Delsarte–Yudin and Cohn–Woo three-point bounds for 14 axes on ℝP² with the long-range repulsion −r

N = 14 undirected axes in ℝ³ act as classical particles. Two at an angle θ have the distance r = sin θ. The energy E sums −r over all 91 pairs, and E₀ is its minimum.

Bounds are rounded outwards (lower ones down, upper ones up). The percentages that pairs and triples leave or close come from the printed bounds.

With t = cos²θ, a pair has f(t) = −(1 − t)^(1/2). The zonal polynomials of ℝP² are P₁ = (3t − 1)/2, P₂ = (35t² − 30t + 3)/8, P₃ = (231t³ − 315t² + 105t − 5)/16, P₄ = (6435t⁴ − 12012t³ + 6930t² − 1260t + 35)/128, … By the addition theorem, each structure factor S_k = 1 + (1/7) Σ_pairs P_k(t) is a sum of squares. For h = Σ c_k P_k,
E = 98 c₀ − 7 h(1) + Σ_pairs (f − h) + 7 Σ_(k≥1) c_k S_k,
so E₀ ≥ 98 c₀ − 7 h(1) if h ≤ f and c₁, c₂, … ≥ 0.

Where should h touch f? The uniform moments are ⟨t^j⟩ = 1/3, 1/5, 1/7, 1/9, … If S₁ to S_m vanished, a particle's 13 partners would have Σ t^j = 14⟨t^j⟩ − 1 = 11/3, 9/5, 1, 5/9, … up to j = m. Rule m, the Gauss or Radau quadrature for these sums, puts w partners at each root t of a polynomial. As f's derivatives are nonnegative, its Hermite interpolant there is an h ≤ f. Each has c_k ≥ 0, and proves E₀ ≥ 7 Σ w f. The last column is the rule's own 1 + Σ w P_(m+1)(t), which no real configuration can make negative. All entries are calculated from the unrounded t and w.
m | polynomial | t (w) | f(t) | lower bound | S_(m+1)
1 | 39t − 11 | 11/39 (13) | −0.8473 | −77.11 | −3.4
2 | t(55t − 27) | 0 (5.53), 0.491 (7.47) | −1.000, −0.7135 | −76.021 | −1.7
3 | 70t² − 45t + 3 | 0.076 (7.54), 0.567 (5.46) | −0.9615, −0.6578 | −75.8900 | 0.51
At m = 4, the rule has a root outside (0, 1). Rule 3 has S₅ = 4.3, S₆ = −1.1, S₇ = 0.62, S₈ = 0.90, S₉ = 1.6. Imposing S_k ≥ 0 up to k = 16 gives −75.8852.

For an explicit h of degree 3, round the nodes to 0.1, 0.1, 0.55, 0.55 (doubled where h is tangent). Calculated unrounded and shown to 6 decimals, f's divided differences are
order 0: −0.948683, −0.948683, −0.67082, −0.67082
order 1: 0.527046, 0.617473, 0.745356
order 2: 0.200949, 0.284184
order 3: 0.184968
h = −0.948683 + 0.527046(t − 0.1) + 0.200949(t − 0.1)² + 0.184968(t − 0.1)²(t − 0.55)
= −1.000396 + 0.509053t + 0.062223t² + 0.184968t³
= −0.791843 + 0.463004 P₁ + 0.071875 P₂ + 0.012812 P₃.
Here f − h = (t − 0.1)²(t − 0.55)² f⁽⁴⁾(ξ)/24 ≥ 0, h(1) = −0.244152 and E₀ ≥ −75.892.

Could real particles follow rule 3? Call its shells A, B. The polynomials ℓ_a = Σ ℓ_ak P_k that are 1 on shell a and 0 on the others are 0.4758 − 1.3557 P₁, 0.5242 + 1.3557 P₁. Sums of their products would be uniform averages, so a pair in shell c, at t, would carry 14 Σ ℓ_ak ℓ_bk P_k(t)/n_k − ℓ_a(1)δ_bc − ℓ_b(1)δ_ac triangles with the other sides a and b, where n_k = 1, 5 counts harmonics. The table uses the unrounded t and ℓ.
ab on c | Gram determinant (best signs) | count
AA on A | 0.815 | 2.939
AB on A | 0.395 | 3.602
BB on A | 0.102 | 1.857
AA on B | 0.395 | 4.975
AB on B | 0.102 | 2.566
BB on B | 0.153 | 1.893
The counts aren't all integers.

For three distinct particles x, y, z let u = x·y, v = x·z, p = y·z − uv and q = (1 − u²)(1 − v²). The zonal polynomials of the azimuths about x become Q₀ = 1, Q₁ = p, Q₂ = 2p² − q, Q₃ = 4p³ − 3pq, Q₄ = 8p⁴ − 8p²q + q², Q₅ = 16p⁵ − 20p³q + 5pq², … Averaged over triples, for i, j of the parity of k, M_k[i, j] = 12⟨u^i v^j Q_k⟩ + ⟨u^(i+j) (1 − u²)^k⟩ is positive semidefinite, by the same addition theorem, and the Gram determinant requires q ≥ p². A semidefinite program adds this up to total degree D, and interval arithmetic verifies its bound.
D | moments | nearest shells t (w) with w > 0.06, uncertified | lower bound | seconds
12 | 33 | 0.04 (3.2), 0.08 (2), 0.16 (2.6), 0.58 (5.2) | no gain | 0.6
16 | 63 | 0.02 (2.4), 0.1 (4.9), 0.29 (0.6), 0.57 (4.9), 0.67 (0.2) | −75.8832 | 0.8
20 | 107 | …, 0.05 (4.3), 0.16 (2.6), 0.48 (1.5), 0.59 (3.8), 0.72 (0.1) | −75.87897 | 4.2
24 | 168 | …, 0.05 (3.2), 0.13 (2.9), 0.31 (0.6), 0.55 (3.8), 0.64 (1.3) | −75.87739 | 38
At D = 24 the partners aren't all resolved into sharp shells. Each t is a group's mean, and the rms spread about the means is 0.02.

The best of 1000 numerical descents has, numerically, the point group C2h, 8 kinds of site and the Delaunay coordinations 5 (×6), 6 (×8), with t from 0.001 to 0.664. Its verified energy gives −75.87739 ≤ E₀ ≤ −75.86968. Random positions average −71.471, so the correlation energy (the amount that the upper bound saves) is 4.399. Pairs alone leave 0.35% of the correlation energy. Triples close 0% of that at D = 12, 12.9% at D = 16, 40.1% at D = 20 and 50.3% at D = 24, leaving 0.18%.

At D = 20 the gain over pairs (uncertified) falls to 92% without M₀, 27% without M₁, 27% without M₂, 31% without M₃, 72% without M₄ and 69% without M₅. It stays above 95% without q ≥ p². These tests don't cover the other constraints. At D = 24, S₁ to S₇ are 0, 0.00080, 0.00024, 0.97, 3.0, 0.13, 0.28 in the relaxed optimum (where 0 means under 10⁻⁴) and 4.2×10⁻⁵, 0.00071, 0.015, 1.2, 2.5, 0.50, 0.52 in the trial. On the trial, the certificate's slack comes from penalized triangles (25%), M₅ (16%), M₃ (11%), M₈ (11%), M₄ (9%), M₇ (9%), M₆ (7%) and smaller terms (12%). No pair's slack can exceed the gap, so interval bounds on it show that a ground state has every r ≥ 0.19.